A moment bootstrap for the t–J–V model on a chain with triangles, four-rings and five sites per cell at n = 9/10

Spin-½ electrons move on an infinite one-dimensional lattice with sites A, B, C, D and E in each cell, and the operators c are projected so that no site is doubly occupied. Each cell's bonds, with the far end's cell offset in brackets, are of three types:
  α: A–B, A–C, B–D, C–D
  β: A–E, D–E, A–E(1), D–E(1)
  γ: B–C
Coordination numbers are 4 for A, D and E, and 3 for B and C.

  H = Σ_bonds [−t T_ij + V n_i n_j + J(S_i·S_j − (1/4) n_i n_j)],

with T_ij = Σ_σ (c†_iσ c_jσ + h.c.), n_i = n_i↑ + n_i↓ and S_i the spin at i. Here t = −1, V = 3 and J = 0.5. There are n = 9/10 electrons per site, or 9/2 per cell, and e is the ground-state energy per site. Which families of operators raise the lower bound on e most?

Bounds on e are rounded outwards (lower ones down, upper ones up). Gaps and percentages come from the rounded bounds.

For any operators O_a, the matrix ⟨O_a† O_b⟩ is positive semidefinite. The expectation values (moments) of a ground state averaged over the symmetries of H obey this. So the least energy of all symmetric moments that do, and that have the given density, is a lower bound, which a sum of squares certifies. Sites are named by position, so B1 is site B of cell 1. The equations of motion
  [c↑(A0), H] = [c↑(B0) + c↑(C0) + c↑(E0) + c↑(E1)] + 2.875 [n(B0) + n(C0) + n(E0) + n(E1)] c↑(A0) + 0.25([S(B0) + S(C0) + S(E0) + S(E1)]·σ c(A0))↑ − 0.5 n(A0) [c↑(B0) + c↑(C0) + c↑(E0) + c↑(E1)] + (S(A0)·σ [c(B0) + c(C0) + c(E0) + c(E1)])↑,
  [c↑(B0), H] = [c↑(A0) + c↑(C0) + c↑(D0)] + 2.875 [n(A0) + n(C0) + n(D0)] c↑(B0) + 0.25([S(A0) + S(C0) + S(D0)]·σ c(B0))↑ − 0.5 n(B0) [c↑(A0) + c↑(C0) + c↑(D0)] + (S(B0)·σ [c(A0) + c(C0) + c(D0)])↑,
  [c↑(E1), H] = [c↑(A0) + c↑(D0) + c↑(A1) + c↑(D1)] + 2.875 [n(A0) + n(D0) + n(A1) + n(D1)] c↑(E1) + 0.25([S(A0) + S(D0) + S(A1) + S(D1)]·σ c(E1))↑ − 0.5 n(E1) [c↑(A0) + c↑(D0) + c↑(A1) + c↑(D1)] + (S(E1)·σ [c(A0) + c(D0) + c(A1) + c(D1)])↑
suggest which O to try, with σ the Pauli matrices.

Positive density matrices on single bonds, kept throughout, give e ≥ 3.1722. At that optimum the amplitudes g = ⟨c†_i↑ c_j↑⟩ around site A have Σg² = 2 × 0.027² + 2 × 0.079² ≈ 0.014, within Pauli's limit ⟨n↑⟩(1 − ⟨n↑⟩) = 0.435 × 0.565 ≈ 0.246. Operators are taken from windows: those of radius 0 to 9, counted in bonds, around the site B0 hold 1, 4, 6, 10, …, 36 and 40 sites. Taking as O every c_i and c†_i in the largest window gains nothing at this precision. That optimum has Σg² = 2 × 0.027² + 2 × 0.079² ≈ 0.014. The site is empty, spin up or spin down with probabilities 0.130, 0.435 and 0.435, and Cauchy–Schwarz limits Σg² to 0.130 × 0.435 ≈ 0.057.

Upper bounds come from trial states. Uncorrelated sites, filled at random, have energy 4.19175. A Fermi sea with one fixed spin direction on each site in a quadrupled cell (hardly any net spin, densities that differ by up to 0.57 on equivalent sites) gives e ≤ 3.7311. Matrix-product states of bond dimension 16, 40 and 100 give e ≤ 3.6182, 3.6068 and 3.6065. A gap is the distance from a lower bound to 3.6065, relative to the energy 4.19175 − 3.6065 ≈ 0.5853 gained over the uncorrelated sites.

Each round now tries every remaining family and keeps the best. One-site operators fill the window of radius 4, and the others that of radius 3, which has 13 bonds. Here a pair i, j is a bond; a triple i, j, k is any three connected sites; l is two bonds from i; ñ_i = n_i − 2/3. Adjoints and all spin components are included. The 5-site ρ is the density matrix of the sites A0 B0 C0 D0 E0. A ground state also has ⟨[H, O]⟩ = 0, which is tried for number-conserving O of low degree whose equation needs no new moments. Trials above a size limit were skipped. Each entry is the rise of the rounded lower bound, in percent of the distance 0.4343 from 3.1722 to the upper bound, and 0 stands for anything under 0.05.
family | new moments at first | round 1 | round 2 | round 3 | round 4 | round 5 | round 6
{n_i, S_i, c†_i c_j} | 143 | 44.1 | 0.5 | 0.1 | 0.2 | 0.1 | 0
c_i c_j | 36 | 0 | 0.9 | 0.4 | 0.2 | 0 | 0
ñ_i c_j | 171 | 0 | 1.9 | 1.0 | 1.0 | kept | kept
S_i c_j | 210 | 83.8 | kept | kept | kept | kept | kept
S_i S_j | 41 | 46.6 | 0.7 | 0 | 0 | 0 | 0
ñ_i ñ_j | 23 | 0 | 0 | 0 | 0 | 0 | 0
ñ_i ñ_j c_k | 697 | 0 | 2.0 | 1.1 | not tried | not tried | not tried
c_i c_j c_k | 405 | 0 | 1.0 | 0.7 | 0.2 | 0.2 | kept
S_i c_l | 304 | 0 | 3.7 | 2.4 | kept | kept | kept
5-site ρ | 191 | 76.0 | 5.1 | kept | kept | kept | kept
⟨[H, O]⟩ = 0 | 0 | no equations | no equations | 0 | 0 | 0.1 | 0.1
Once S_i c_j is in, the gain from S_i c_l grows from 0% to 3.7%. Once S_i c_j is in, the gain from ñ_i ñ_j c_k grows from 0% to 2.0%. Most of what 5-site ρ offered in round 1 is also supplied by S_i c_j. Most of what S_i S_j offered in round 1 is also supplied by S_i c_j.

In the ladder each row adds to those above it. The last columns are some uncertified means at one optimum. Sums and limits use their unrounded values.
added | moments | largest matrix | seconds for this solve alone | lower bound | gap | T_ij on α | S_i·S_j on α | S_i·S_j on β | n_i n_j on β | S_i·S_j on γ | Σg² | its Cauchy–Schwarz limit
bonds only | 12 | 2 | <0.1 | 3.1722 | 74% | −0.109 | −0.635 | −0.507 | 0.676 | −0.716 | 0.014 | 0.057
c_i | 69 | 40 | <0.1 | 3.1722 | 74% | −0.109 | −0.635 | −0.507 | 0.676 | −0.716 | 0.014 | 0.057
S_i c_j | 279 | 66 | 0.3 | 3.5361 | 12% | −0.029 | −0.300 | −0.205 | 0.636 | −0.212 | 0.012 | 0.055
5-site ρ | 434 | 66 | 0.5 | 3.5582 | 8.3% | −0.026 | −0.342 | −0.202 | 0.635 | 0.119 | 0.012 | 0.054
S_i c_l | 828 | 98 | 1 | 3.5688 | 6.4% | −0.032 | −0.303 | −0.191 | 0.638 | 0.020 | 0.011 | 0.054
ñ_i c_j | 1079 | 124 | 2 | 3.5733 | 5.7% | −0.033 | −0.307 | −0.180 | 0.637 | 0.019 | 0.011 | 0.054
c_i c_j c_k | 1295 | 124 | 4 | 3.5740 | 5.6% | −0.034 | −0.319 | −0.178 | 0.636 | 0.056 | 0.011 | 0.053
⟨[H, O]⟩ = 0 | 1295 | 124 | 4 | 3.5745 | 5.5% | −0.032 | −0.322 | −0.178 | 0.635 | 0.066 | 0.011 | 0.053
all the others at once | 2365 | 202 | 18 | 3.5793 | 4.6% | −0.036 | −0.300 | −0.183 | 0.637 | 0.018 | 0.011 | 0.054
A spin with four neighbours has Σ_j S_i·S_j ≥ −1.5. In the row 'c_i', site A holds a spin with probability 0.870, which allows −1.305, yet the sum is −2.284. The later rows respect this to 0.01 at that site.

From the bound 3.5745 after round 6, leaving out S_i c_j costs 0.0524; c_i costs 0.0112; S_i c_l costs 0.0082; 5-site ρ costs 0.0050; ñ_i c_j costs 0.0048; c_i c_j c_k costs 0.0008; ⟨[H, O]⟩ = 0 costs 0.0005.

The gap 0.0272 of the best bound splits among the terms of H by the difference of their uncertified means:
term | coefficient per site | mean in the bound | in the best trial state | part of the gap
T_ij on α bonds | 0.8 | −0.03561 | −0.03220 | 0.0027
S_i·S_j on α bonds | 0.4 | −0.30005 | −0.37926 | −0.0317
n_i n_j on α bonds | 2.3 | 0.87054 | 0.87533 | 0.0110
T_ij on β bonds | 0.8 | −0.29229 | −0.26925 | 0.0184
S_i·S_j on β bonds | 0.4 | −0.18307 | −0.14711 | 0.0144
n_i n_j on β bonds | 2.3 | 0.63725 | 0.63395 | −0.0076
T_ij on γ bonds | 0.2 | −0.00607 | −0.01650 | −0.0021
S_i·S_j on γ bonds | 0.1 | 0.01807 | 0.24587 | 0.0228
n_i n_j on γ bonds | 0.575 | 0.98497 | 0.98350 | −0.0008
These approximate parts add up to 0.0271.

Result: 3.5793 ≤ e ≤ 3.6065, a gap of 4.6%. The best mean-field energy found, 3.7311, is too high by 0.1246 to 0.1518.